Density-matrix conditions for a ring of 8 sites in the Hubbard model

The eight sites have one orbital each, and the eight bonds are 1–2–…–8 and 1–8. The Hamiltonian is H = −t Σ hᵢⱼ + U Σ nᵢ↑nᵢ↓, where hᵢⱼ = Σσ (c†ᵢσ cⱼσ + h.c.) hops along a bond. Here t = 1 and U = 3, so energies are in units of t.

We bound E₀, the lowest energy of this finite lattice model with four electrons and any spin, by minimizing ⟨H⟩ under conditions that every two-electron density matrix obeys. The dual solutions are verified in interval arithmetic.

Bounds are rounded outwards (lower ones down, upper ones up). Gaps, gains and their percentages come from the printed numbers.

The one-electron levels are ±2, ±1.414 (twice) and 0 (twice), so four free electrons leave an open shell, with two in the two orbitals at −1.414. The best determinant found, with Sᶻ = 1, gives E₀ ≤ −5.7034 and a Lanczos vector of spin 1 over 784 determinants gives E₀ ≤ −6.0839, a correlation energy of 0.3805.

Averaged over spin rotations and the 16 permutations of the sites that preserve H, the one- and two-electron density matrices have 100 distinct entries, which fix ⟨H⟩ and are tied by ⟨Σnᵢ⟩ = 4 and ⟨c†c(Σnᵢ − 4)⟩ = 0. Condition D asks for ⟨A†A⟩ ≥ 0 for every combination A of products cc, which gives blocks of 36 singlet and 28 triplet pairs. Alone, it lets all 6 electron pairs take the ground state of two electrons with the one-body terms divided by 3. That energy is at least −1.2505 for a singlet and −1.1381 for a triplet, so E₀ ≥ 6×(−1.2505) = −7.5030. This puts 3.45 electrons in one orbital.

Q does the same for c†c†, and G for c†c less a constant, with 64 charge and 64 spin operators. T1 and T2 ask for ⟨A†A + AA†⟩ ≥ 0 with A made of ccc or of c†cc, in which three-electron terms cancel; T2 has 512 spin-½ and 224 spin-3/2 operators. Symmetry splits the blocks further.

conditions | largest block | seconds | E₀ ≥ | gap/correlation energy
DQ | 12 | 0.08 | −6.408 | 85%
DG | 16 | 0.1 | −6.204 | 32%
DQG | 16 | 0.2 | −6.1837 | 26%
DQG + T1 | 42 | 0.5 | −6.1614 | 20%
DQG + T2 terms within a bond | 16 | 0.2 | −6.1836 | 26%
DQG + T2 terms on any two sites | 44 | 0.4 | −6.1748 | 24%
DQG + T1 + T2 | 128 | 3.9 | −6.0951 | 2.9%

The optima found violate the missing conditions by these lowest eigenvalues, for A with a unit vector of coefficients over distinct products of spin orbitals.

optimum | Q (singlet, triplet) | G (charge, spin) | T1 (spin ½, 3/2) | T2 (spin ½, 3/2)
D | −0.85, −0.85 | −0.68, −3.5 | −0.98, −0.98 | −3.5, −3.5
DQ | imposed | −0.10, −0.055 | −0.066, −0.022 | −0.15, −0.10
DG | −0.087, ≥ 0 | imposed | −0.096, ≥ 0 | −0.14, −0.013
DQG | imposed | imposed | −0.026, ≥ 0 | −0.053, −0.020
DQG + T1 | imposed | imposed | imposed | −0.025, −0.016

A most violated T2 operator at the DQG optimum has 0%, 33% and 67% of its weight on one, two and three sites. Of the 0.0886 that T1 and T2 gain together, T1 alone brings 25% and T2 within bonds 0.1%. Taking one block out of DQG lowers its unrounded bound by 0.617 for D's singlets, 0.102 for G's spin block, 0.033 for G's charge block, 0.020 for Q's singlets and 0.005 for D's triplets, and by under 0.001 for Q's triplets. Some of the uncertified optimal moments compare with the symmetry-averaged trial state's as follows.

moment | DQ | DQG | all five | trial state
⟨n₁↑n₁↓⟩ | 0.007 | 0.014 | 0.018 | 0.019
⟨h₁₂⟩ | 0.821 | 0.815 | 0.817 | 0.818
⟨S₁·S₂⟩ | −0.068 | −0.055 | −0.056 | −0.055
natural occupation 1 | 1.957 | 1.894 | 1.900 | 1.898
natural occupation 2 | 0.959 | 0.986 | 0.987 | 0.990
natural occupation 3 | 0.959 | 0.986 | 0.987 | 0.990
natural occupation 4 | 0.043 | 0.050 | 0.045 | 0.044

As U varies, the first three rungs give these lower bounds.

U | best determinant | trial spin | E₀ ≤ | DQ | DG | DQG | last gap/correlation energy
−4 | −10.068 | 0 | −11.131 | −25.299 | −11.192 | −11.192 | 5.7%
1 | −6.453 | 1 | −6.502 | −6.590 | −6.530 | −6.522 | 41%
2 | −6.078 | 1 | −6.261 | −6.476 | −6.337 | −6.320 | 32%
4 | −5.406 | 1 | −5.951 | −6.364 | −6.109 | −6.088 | 25%
8 | −4.938 | 1 | −5.661 | −6.278 | −5.906 | −5.888 | 31%
16 | −4.828 | 1 | −5.462 | −6.224 | −5.768 | −5.755 | 46%